The curvature of the energy in N for atoms coupled to cavities on an open chain of three sites

The bonds ⟨ij⟩ are 1–2, 2–3. N bosonic excitations hop by −Σ t(bᵢ†bⱼ + bⱼ†bᵢ). On sites 1 and 3 a two-level atom holds at most one, at energy δ, and elsewhere a cavity holds any number, at energy 0. With E(N) the lowest eigenvalue, is G = E(N + 1) + E(N − 1) − 2E(N) positive?
  (a) N = 3; t = 1; δ = −2
  (b) N = 3; t = 1; δ = −3
  (c) N = 3; t = 1; δ = −4

Bounds are rounded outwards (lower ones down, upper ones up). Percentages come from the rounded numbers as printed.

(a) Take N = 2. Use the symmetric wavefunction ψ of the N positions, labelled by the sites' occupations. A hop from a site with n bosons then carries a factor n. No off-diagonal element is positive, so by Perron–Frobenius some ground state is nonnegative and has every symmetry. Up to the site permutation (1 3), the amplitudes (with their weights) are ψ₁ on 110 (4), ψ₂ on 101 (2), ψ₃ on 020 (1). The weight w counts the configurations that share an amplitude, times N!/Π nᵢ!. H is symmetric for the squared norm Σ wψ², and ⟨H⟩ = Σ wψ(Hψ)/Σ wψ². On the amplitudes, H acts as
  (Hψ)₁ = −2ψ₁ − ψ₂ − ψ₃
  (Hψ)₂ = −2ψ₁ − 4ψ₂
  (Hψ)₃ = −4ψ₁
For any positive ψ, the lowest level is a weighted average of the entry-by-entry ratios Hψ/ψ, as the overlap of ψ with that nonnegative ground state shows. So the least ratio is a lower bound (Barta), while ⟨H⟩ is an upper bound. ψ = (16, 34, 13) gives Hψ = (−79, −168, −64), with ratios of about −4.94, −4.94, −4.92. The least gives E(2) ≥ −84/17 ≥ −4.9412, and ⟨H⟩ = (−5056 − 11424 − 832)/(1024 + 2312 + 169) ≤ −4.9392.

Take N = 3. The amplitudes (with their weights) are ψ₁ on 120 (6), ψ₂ on 111 (6), ψ₃ on 030 (1). Now
  (Hψ)₁ = −2ψ₁ − 2ψ₂ − ψ₃
  (Hψ)₂ = −2ψ₁ − 4ψ₂
  (Hψ)₃ = −6ψ₁
ψ = (27, 34, 29) gives Hψ = (−151, −190, −162), with ratios of about −5.59, −5.59, −5.59. The least gives E(3) ≥ −151/27 ≥ −5.5926, and ⟨H⟩ = (−24462 − 38760 − 4698)/(4374 + 6936 + 841) ≤ −5.5896.

Take N = 4. The amplitudes (with their weights) are ψ₁ on 130 (8), ψ₂ on 121 (12), ψ₃ on 040 (1). Now
  (Hψ)₁ = −2ψ₁ − 3ψ₂ − ψ₃
  (Hψ)₂ = −2ψ₁ − 4ψ₂
  (Hψ)₃ = −8ψ₁
ψ = (16, 15, 21) gives Hψ = (−98, −92, −128), with ratios of about −6.125, −6.13, −6.10. The least gives E(4) ≥ −92/15 ≥ −6.1334, and ⟨H⟩ = (−12544 − 16560 − 2688)/(2048 + 2700 + 441) ≤ −6.1268.

Hence G ≥ −6.1334 − 4.9412 − 2·(−5.5896) = 0.1046 and G ≤ −6.1268 − 4.9392 − 2·(−5.5926) = 0.1192, a range of 13% of the uncertified numerical value 0.113. So G > 0, and at any chemical potential μ strictly between −0.6484 and −0.5438, E − μN is lower at N = 3 than at 2 or 4.

(b) Take N = 2. Up to the site permutation (1 3), the amplitudes (with their weights) are ψ₁ on 110 (4), ψ₂ on 101 (2), ψ₃ on 020 (1). Now
  (Hψ)₁ = −3ψ₁ − ψ₂ − ψ₃
  (Hψ)₂ = −2ψ₁ − 6ψ₂
  (Hψ)₃ = −4ψ₁
ψ = (3, 9, 2) gives Hψ = (−20, −60, −12), with ratios of about −6.67, −6.67, −6. The least gives E(2) ≥ −20/3 ≥ −6.6667, and ⟨H⟩ = (−240 − 1080 − 24)/(36 + 162 + 4) = −672/101 ≤ −6.6534.

Take N = 3. The amplitudes (with their weights) are ψ₁ on 120 (6), ψ₂ on 111 (6), ψ₃ on 030 (1). Now
  (Hψ)₁ = −3ψ₁ − 2ψ₂ − ψ₃
  (Hψ)₂ = −2ψ₁ − 6ψ₂
  (Hψ)₃ = −6ψ₁
ψ = (6, 10, 5) gives Hψ = (−43, −72, −36), with ratios of about −7.17, −7.2, −7.2. The least gives E(3) ≥ −36/5 = −7.2, and ⟨H⟩ = (−1548 − 4320 − 180)/(216 + 600 + 25) = −6048/841 ≤ −7.1914.

Take N = 4. The amplitudes (with their weights) are ψ₁ on 130 (8), ψ₂ on 121 (12), ψ₃ on 040 (1). Now
  (Hψ)₁ = −3ψ₁ − 3ψ₂ − ψ₃
  (Hψ)₂ = −2ψ₁ − 6ψ₂
  (Hψ)₃ = −8ψ₁
ψ = (15, 18, 16) gives Hψ = (−115, −138, −120), with ratios of about −7.67, −7.67, −7.5. The least gives E(4) ≥ −23/3 ≥ −7.6667, and ⟨H⟩ = (−13800 − 29808 − 1920)/(1800 + 3888 + 256) = −5691/743 ≤ −7.6594.

Hence G ≥ −7.6667 − 6.6667 − 2·(−7.1914) = 0.0494 and G ≤ −7.6594 − 6.6534 − 2·(−7.2) = 0.0872, a range of 55% of the numerical value 0.0684. So G > 0, and at any chemical potential μ strictly between −0.5247 and −0.4753, E − μN is lower at N = 3 than at 2 or 4.

(c) Take N = 2. Up to the site permutation (1 3), the amplitudes (with their weights) are ψ₁ on 110 (4), ψ₂ on 101 (2), ψ₃ on 020 (1). Now
  (Hψ)₁ = −4ψ₁ − ψ₂ − ψ₃
  (Hψ)₂ = −2ψ₁ − 8ψ₂
  (Hψ)₃ = −4ψ₁
ψ = (2, 8, 1) gives Hψ = (−17, −68, −8), with ratios −8.5, −8.5, −8. The least gives E(2) ≥ −17/2 = −8.5, and ⟨H⟩ = (−136 − 1088 − 8)/(16 + 128 + 1) = −1232/145 ≤ −8.4965.

Take N = 3. The amplitudes (with their weights) are ψ₁ on 120 (6), ψ₂ on 111 (6), ψ₃ on 030 (1). Now
  (Hψ)₁ = −4ψ₁ − 2ψ₂ − ψ₃
  (Hψ)₂ = −2ψ₁ − 8ψ₂
  (Hψ)₃ = −6ψ₁
ψ = (16, 34, 11) gives Hψ = (−143, −304, −96), with ratios of about −8.94, −8.94, −8.73. The least gives E(3) ≥ −152/17 ≥ −8.9412, and ⟨H⟩ = (−13728 − 62016 − 1056)/(1536 + 6936 + 121) ≤ −8.9375.

Take N = 4. The amplitudes (with their weights) are ψ₁ on 130 (8), ψ₂ on 121 (12), ψ₃ on 040 (1). Now
  (Hψ)₁ = −4ψ₁ − 3ψ₂ − ψ₃
  (Hψ)₂ = −2ψ₁ − 8ψ₂
  (Hψ)₃ = −8ψ₁
ψ = (27, 40, 24) gives Hψ = (−252, −374, −216), with ratios of about −9.33, −9.35, −9. The least gives E(4) ≥ −9.35, and ⟨H⟩ = (−54432 − 179520 − 5184)/(5832 + 19200 + 576) = −9964/1067 ≤ −9.3383.

Hence G ≥ −9.35 − 8.5 − 2·(−8.9375) = 0.025 and G ≤ −9.3383 − 8.4965 − 2·(−8.9412) = 0.0476, a range of 57% of the numerical value 0.0397. So G > 0, and at any chemical potential μ strictly between −0.4375 and −0.4125, E − μN is lower at N = 3 than at 2 or 4.